A Delsarte–Yudin test of the 2-element subsets of 17 objects with all antipodes as a ground state of 1/(r² + 1)² on S¹⁵

N = 272 classical particles lie on the unit sphere in ℝ¹⁶, and r is the chord between two. The energy E sums 1/(r² + 1)² over all 36856 pairs, and E₀ is its minimum. The candidate is the vectors in ℝ¹⁷ with 2 entries 15 and 15 entries −2, normalized, in the hyperplane of zero sum, together with their negatives.

Bounds are rounded outwards (lower ones down, upper ones up). Unlike other decimals, differences from a bound (also as percentages) use its printed value.

Each has squared length 510. Moving j of the positive entries, in C(2, j) C(15, j) ways, lowers the dot product by 289j, so the inner product of the unit vectors is 1 − (17/30)j. The negatives repeat each count with the opposite sign.

With t = x·y = 1 − r²/2, a pair has f(t) = 1/(3 − 2t)². The zonal polynomials of S¹⁵ are P₁ = t, P₂ = (16t² − 1)/15, P₃ = (6t³ − t)/5, P₄ = (120t⁴ − 36t² + 1)/85, P₅ = (88t⁵ − 40t³ + 3t)/51, … Decimals are calculated from unrounded values, and then rounded.
t | partners n | f | P₂ | P₃ | P₄ | P₅
−1 | 1 | 1/25 | 1 | −1 | 1 | −1
−13/30 | 30 | 225/3364 | 451/3375 | −247/22500 | −607/33750 | 0.011965
−2/15 | 105 | 225/2401 | −161/3375 | 134/5625 | 79/16875 | −0.0060567
2/15 | 105 | 225/1681 | −161/3375 | −134/5625 | 79/16875 | 13798/2278125
13/30 | 30 | 225/1024 | 451/3375 | 247/22500 | −607/33750 | −0.011965
So E/N = ½ Σ n f = 16.26606. The candidate's structure factors S_k = 1 + Σ n P_k are S₁ = 0, S₂ = 0, S₃ = 0, S₄ = 238/125, S₅ = 0, so it's a 3-design. Any configuration's S_k are sums of squares, and for h = Σ c_k P_k,
2E/N = 272c₀ − h(1) + Σ n (f − h) + Σ_(k≥1) c_k S_k.
A bound needs h ≤ f and c₁, c₂, … ≥ 0.

In an ideal 4-design, the 271 partners would have Σt = −1, Σt² = 16, Σt³ = −1, Σt⁴ = 11/6. Radau quadrature puts them at −1 and the roots of 18t² − 1, that is at −1, −0.2357, 0.2357, with weights 1, 135, 135. Let h touch f nearby. The divided differences of f at −1, −1/4, −1/4, 1/4, 1/4 are
order 0: 1/25, 4/49, 4/49, 4/25, 4/25
order 1: 68/1225, 32/343, 192/1225, 32/125
order 2: 432/8575, 1088/8575, 1216/6125
order 3: 2624/42875, 6144/42875
order 4: 2816/42875
Newton's products expand as
t + 1 = 1 + P₁
(t + 1)(t + 1/4) = 5/16 + (5/4) P₁ + (15/16) P₂
(t + 1)(t + 1/4)² = 5/32 + (35/48) P₁ + (45/32) P₂ + (5/6) P₃
(t + 1)(t + 1/4)²(t − 1/4) = 5/768 + (25/192) P₁ + (117/256) P₂ + (25/24) P₃ + (17/24) P₄
So h = 3119/25725 + (1472/8575) P₁ + (7002/42875) P₂ + (1024/8575) P₃ + (5984/128625) P₄. The slack f − h = (256/42875)(t + 1)(t + 1/4)²(t − 1/4)²(20 − 11t)/(3/2 − t)² is nonnegative on [−1, 1). Hence E₀/N ≥ (272c₀ − h(1))/2 = (272 × 3119/25725 − 1067/1715)/2, and
16.1780 ≤ E₀/N ≤ 16.2661.

These bounds differ by 0.0881, which is 38% of the 0.229 saved over random positions. Of the slack, 6.0% comes from t = −13/30, 5.0% from t = −2/15, 8.0% from t = 2/15, 30.7% from t = 13/30 and 50.3% from S₄.

Lower degrees give 14.9 (degree 1, contacts at −0.004), 15.62 (degree 2, contacts at −1, 0.056) and 16.15 (degree 3, contacts at −0.274, 0.215).